Ground-state bootstrap of two planar rotors with dipole-like coupling

The angles φⱼ have period 2π, and nⱼ = −i ∂/∂φⱼ has no cut-off. H = n₁² + n₂² + V, with
  V = 2 cos 2φ₁ − 9 cos(φ₁ + φ₂) − 3 cos(φ₁ − φ₂) + 2 cos 2φ₂ − 6 cos 3φ₁ − 6 cos 3φ₂.
Bound the ground energy E₀ on both sides.

Bounds are rounded outwards (lower ones down, upper ones up). Gaps and growth factors come from the printed numbers.

The ground state is invariant under (φ₁, φ₂) → (−φ₁, −φ₂) and (φ₁, φ₂) → (φ₂, φ₁). For an angle θ, write i[H, θ] = 2κm with [θ, m] = i, and V′ = i[m, V]. The stationarity of m sin tθ is the recursion 2κt⟨m cos tθ m⟩ = ⟨V′ sin tθ⟩ − ½κt³⟨cos tθ⟩. For instance, at t = 1:
  θ = 3φ₁: κ = 9, m = (1/3)n₁, V′ = (−4 sin 2φ₁ + 9 sin(φ₁ + φ₂) + 3 sin(φ₁ − φ₂) + 18 sin 3φ₁)/3
    ⟨m cos θ m⟩ = (18 − 4⟨cos φ₁⟩ − 27⟨cos 3φ₁⟩ + 3⟨cos(2φ₁ + φ₂)⟩ + 9⟨cos(2φ₁ − φ₂)⟩ + 4⟨cos 5φ₁⟩ − 9⟨cos(4φ₁ + φ₂)⟩ − 3⟨cos(4φ₁ − φ₂)⟩ − 18⟨cos 6φ₁⟩)/108
  θ = 2φ₁: κ = 4, m = 0.5n₁, V′ = −2 sin 2φ₁ + 4.5 sin(φ₁ + φ₂) + 1.5 sin(φ₁ − φ₂) + 9 sin 3φ₁
    ⟨m cos θ m⟩ = (−4 + 18⟨cos φ₁⟩ − 8⟨cos 2φ₁⟩ + 3⟨cos(φ₁ + φ₂)⟩ + 9⟨cos(φ₁ − φ₂)⟩ + 4⟨cos 4φ₁⟩ − 9⟨cos(3φ₁ + φ₂)⟩ − 3⟨cos(3φ₁ − φ₂)⟩ − 18⟨cos 5φ₁⟩)/32
  θ = φ₁ + φ₂: κ = 2, m = 0.5n₁ + 0.5n₂, V′ = −2 sin 2φ₁ + 9 sin(φ₁ + φ₂) − 2 sin 2φ₂ + 9 sin 3φ₁ + 9 sin 3φ₂
    ⟨m cos θ m⟩ = 1.125 − 0.25⟨cos(φ₁ + φ₂)⟩ − 0.5⟨cos(φ₁ − φ₂)⟩ + 1.125⟨cos(2φ₁ − φ₂)⟩ + 1.125⟨cos(φ₁ − 2φ₂)⟩ + 0.25⟨cos(3φ₁ + φ₂)⟩ − 1.125⟨cos(2φ₁ + 2φ₂)⟩ + 0.25⟨cos(φ₁ + 3φ₂)⟩ − 1.125⟨cos(4φ₁ + φ₂)⟩ − 1.125⟨cos(φ₁ + 4φ₂)⟩

For a real periodic F, H is the local energy ε = (H exp F)/exp F plus a positive form in the operators ∂ⱼ − ∂ⱼF. Take
  F = 0.6 cos(φ₁ + φ₂) − 0.1 cos(φ₁ − φ₂) + 0.4 cos 3φ₁ + 0.4 cos 3φ₂
  ∂₁F = −0.6 sin(φ₁ + φ₂) + 0.1 sin(φ₁ − φ₂) − 1.2 sin 3φ₁
  ∂₂F = −0.6 sin(φ₁ + φ₂) − 0.1 sin(φ₁ − φ₂) − 1.2 sin 3φ₂
  ε = −1.81 + 2 cos 2φ₁ − 7.8 cos(φ₁ + φ₂) − 3.2 cos(φ₁ − φ₂) + 2 cos 2φ₂ − 2.4 cos 3φ₁ + 0.12 cos(2φ₁ + φ₂) − 0.72 cos(2φ₁ − φ₂) + 0.12 cos(φ₁ + 2φ₂) − 0.72 cos(φ₁ − 2φ₂) − 2.4 cos 3φ₂ + 0.36 cos(2φ₁ + 2φ₂) + 0.01 cos(2φ₁ − 2φ₂) + 0.72 cos(4φ₁ + φ₂) − 0.12 cos(4φ₁ − φ₂) + 0.72 cos(φ₁ + 4φ₂) − 0.12 cos(φ₁ − 4φ₂) + 0.72 cos 6φ₁ + 0.72 cos 6φ₂
A sum of squares proves ε ≥ −13.2, so E₀ ≥ −13.2.

At level L, an operator O combines products of up to L of V's exponentials, and of up to L − 1 with one nⱼ. Every state has ⟨O†O⟩ ≥ 0, and the ground state is stationary and has ⟨O†[H, O]⟩ ≥ 0 too. The least and greatest ⟨H⟩ that they allow bound E₀, by exactly checked semidefinite duals. The gap is from the lower bound to the best trial energy, relative to the zero-point energy, E₀ − min V ≈ 10.3.

L | operators | lower, from ⟨O†O⟩ alone | lower | upper | gap | seconds
1 | 15 | −12.95 | −12.57 | none | 0.13 | 0.1
2 | 95 | −11.238 | −11.2234 | −3.51 | 7.8×10⁻⁴ | 3

Trial states give E₀ ≤ −11.146 (a product state) and E₀ ≤ −11.2154 (all |nⱼ| ≤ 15). With constraints left out at level 2:

restriction | lower | distance from the best trial energy grows by
⟨O†[H, O]⟩ ≥ 0 only at level 1, stationarity kept | −11.236 | ×2.6
no product of two exponentials | −11.34 | ×16
no new operator uses 3φ₁ or 3φ₂ | −11.57 | ×44
no new operator uses 2φ₁ or 2φ₂ | −11.237 | ×2.7
no new operator uses φ₁ − φ₂ | −11.227 | ×1.5

The constraints bound other means too. The last two columns are uncertified.

mean of | certified at level 2, with ⟨H⟩ ≤ the trial energy | an optimum of ⟨O†O⟩ ≥ 0 at level 1 | product state
cos(φ₁ − φ₂) | [−0.461, −0.435] | −0.86 | −0.47
cos(φ₁ + φ₂) | [0.8998, 0.9048] | 0.90 | 0.89
cos 2φ₁ | [−0.419, −0.396] | −0.77 | −0.42
cos 3φ₁ | [0.6037, 0.6096] | 0.65 | 0.62
n₁² | [2.220, 2.264] | 1.71 | 2.29
n₁n₂ | [0.262, 0.285] | 0.31 | 0 within 10⁻⁴

The mean of −3 cos(φ₁ − φ₂) is provably positive, so that term is frustrated. The harmonic approximation min V + ½Σω, with min V ≈ −21.514 and ω ≈ 10.49, 12.34, gives −10.099, which is provably too high.